Ising model on the hexagonal lattice of chains, with J₁, J₂ and J₃

The infinite hexagonal lattice of chains consists of the integer points (x, y, z), with metric R² = 3x² + 3xy + 3y² + 2z². Each site has a spin σ = ±1, and H = Σ J σᵢσⱼ, counting each pair once, with couplings labelled by symmetry class.

class | R² | example | pairs per site
1 | 2 | (0,0,0) to (0,0,1) | 1
2 | 3 | (0,0,0) to (1,0,0) | 3
3 | 5 | (0,0,0) to (1,0,1) | 6

Bound the ground-state energy per site, E₀, for (J₁, J₂, J₃) = (8, 6, 3), (−8, 6, −3), (5, 2, −1) and (−3, 2, 3).

With spatial averages C = ⟨σᵢσⱼ⟩, the energy per site is E = J₁C₁ + 3J₂C₂ + 6J₃C₃. An inequality that holds in every state of a small cluster can be averaged over all the cluster's symmetry images. That makes it a linear constraint on these moments in any configuration, periodic or not. Below, a, b, c, … are the values on a cluster's sites, in order, and brackets give the classes of their pairs. Each step adds a constraint that the last optimum violates, and minimizes E again. The steps were picked from a wider search, with the final certificate known.

For (8, 6, 3), E = 8C₁ + 18C₂ + 18C₃. Term by term, E ≥ −44 at the moments (C₁, C₂, C₃) = (−1, −1, −1).
On the triangle a (0,0,0), b (0,1,0), c (1,0,1) [ab in class 2; ac, bc in 3], ⟨(a+b+c)²⟩ = 3 + 2C₂ + 4C₃ ≥ 1, as the sum is odd, so L₁ = 1 + C₂ + 2C₃ ≥ 0. It was −2 at the last optimum; now linear programming gives E ≥ −26 at (−1, −1, 0).
On the right triangle a (0,0,0), b (1,0,0), c (0,0,1) [ac in 1; ab in 2; bc in 3], (a+b+c)² ≥ 1 gives L₂ = 1 + C₁ + C₂ + C₃ ≥ 0. It was −1; now E ≥ −18 at (0, −1, 0).
On (0,0,0), (1,0,0), (0,1,0) [all pairs in class 2], (a+b+c)² ≥ 1 gives L₃ = 1 + 3C₂ ≥ 0. It was −2; now E ≥ −44/3 at (−1/3, −1/3, −1/3).
On a (0,0,0), b (1,0,0), c (0,1,0), d (0,0,1), e (1,0,1) [ad, be in 1; ab, ac, bc, de in 2; ae, bd, cd, ce in 3], ⟨(a+b+c+d+e)²⟩ = 5 + 4C₁ + 8C₂ + 8C₃ ≥ 1, so L₄ = 1 + C₁ + 2C₂ + 2C₃ ≥ 0. It was −2/3; now E ≥ −28/3 at (1/3, −1/3, −1/3).
The certificate is E + 28/3 = L₁ + (1/3)L₃ + 8L₄, in which no term is negative. From above, a search of periodic cells suggests σ = −1 only where 2x − 2y + 3z ≡ 0, 1, 4 mod 6 (6-site cell). Per cell 2 of 6, 12 of 18 and 24 of 36 pairs are antiparallel, which matches the optimum, so E₀ = −28/3.
Relative to the ordering energy (a uniformly random configuration’s energy minus this one’s), 28/3, the gap went 371%, 179%, 93%, 57%, 0, and dropping one constraint reopens it to 7.1% (L₁), 7.1% (L₃) or 57% (L₄). For general couplings the multipliers are 3J₃ − J₁ on L₁, (3J₂ − J₁ − 3J₃)/3 on L₃ and J₁ on L₄. Varying J₂ alone, the proof holds for J₂ ≥ 17/3. Below 17/3 the structure is beaten by σ = −1 only where z ≡ 0 mod 2 (2-site cell), with moments (−1, 1, −1).

For (−8, 6, −3), E = −8C₁ + 18C₂ − 18C₃. With L₁ to L₄, E ≥ −32 at (1, −1/3, 1).
On the sites of L₁, (a+b−c)² ≥ 1 gives L₅ = 1 + C₂ − 2C₃ ≥ 0. It was −4/3; now E ≥ −20 at (1, −1/3, 1/3).
On the sites of L₂, (a+b−c)² ≥ 1 gives L₆ = 1 − C₁ + C₂ − C₃ ≥ 0. It was −2/3; now E ≥ −44/3 at (1/3, −1/3, 1/3).
On the sites of L₄, ⟨(a+b+c−d−e)²⟩ = 5 − 4C₁ + 8C₂ − 8C₃ ≥ 1, so L₇ = 1 − C₁ + 2C₂ − 2C₃ ≥ 0. It was −2/3; now E ≥ −28/3 at (−1/3, −1/3, 1/3).
The certificate is E + 28/3 = (1/3)L₃ + L₅ + 8L₇. Take σ = −1 only where x − y − z ≡ 0 mod 3 (3-site cell). Per cell 2 of 3, 6 of 9 and 6 of 18 pairs are antiparallel, which matches the optimum, so E₀ = −28/3.
Relative to the ordering energy, 28/3, the gap went 243%, 114%, 57%, 0, and dropping one constraint reopens it to 1.8% (L₃), 7.1% (L₅) or 57% (L₇). As C₃ = 1/3 + (1/6)L₃ − (1/2)L₅, any configuration within ε of E₀ has 1/3 − (1/2)ε ≤ C₃ ≤ 1/3 + (1/2)ε.

For (5, 2, −1), E = 5C₁ + 6C₂ − 6C₃. With L₁ to L₇, E ≥ −9 at (−1, −1/3, 1/3).
The certificate is E + 9 = L₃ + 3L₅ + 5(1 + C₁). Take σ = −1 only where y + z ≡ 0 mod 2 (2-site cell). Per cell 2 of 2, 4 of 6 and 4 of 12 pairs are antiparallel, which matches the optimum, so E₀ = −9.
Relative to the ordering energy, 9, dropping one constraint reopens the gap to 22% (L₅). Dropping just L₃ costs nothing. The simpler choice of σ = +1 everywhere has moments (1, 1, 1), so the certificate's nonzero terms are L₃ = 4 and 1 + C₁ = 2, and it lies 4 + 5·2 = 14 above the lower bound.

For (−3, 2, 3), E = −3C₁ + 6C₂ + 18C₃. With L₁ to L₇, E ≥ −15 at (1, 1, −1).
On the sites of L₂, (b+c−a)² ≥ 1 gives L₈ = 1 − C₁ − C₂ + C₃ ≥ 0. It was −2; now E ≥ −11 at (1, −1/3, −1/3).
The certificate is E + 11 = 8L₁ + 2L₈ + (1 − C₁). Take σ = −1 only where y ≡ 0 mod 2 (2-site cell). Per cell 0 of 2, 4 of 6 and 8 of 12 pairs are antiparallel, which matches the optimum, so E₀ = −11.
Relative to the ordering energy, 11, the gap went 36%, 0, and dropping one constraint reopens it to 30% (L₁) or 36% (L₈). For general couplings the multipliers are J₂ + 2J₃ on L₁, 2J₃ − 2J₂ on L₈ and 2J₂ − J₁ − 2J₃ on (1 − C₁). Varying J₂ alone, the proof holds for 3/2 ≤ J₂ ≤ 3. Below 3/2 the structure is beaten by σ = −1 only where z ≡ 0 mod 2 (2-site cell), with moments (−1, 1, −1).

The searches whose results were kept took 1 s.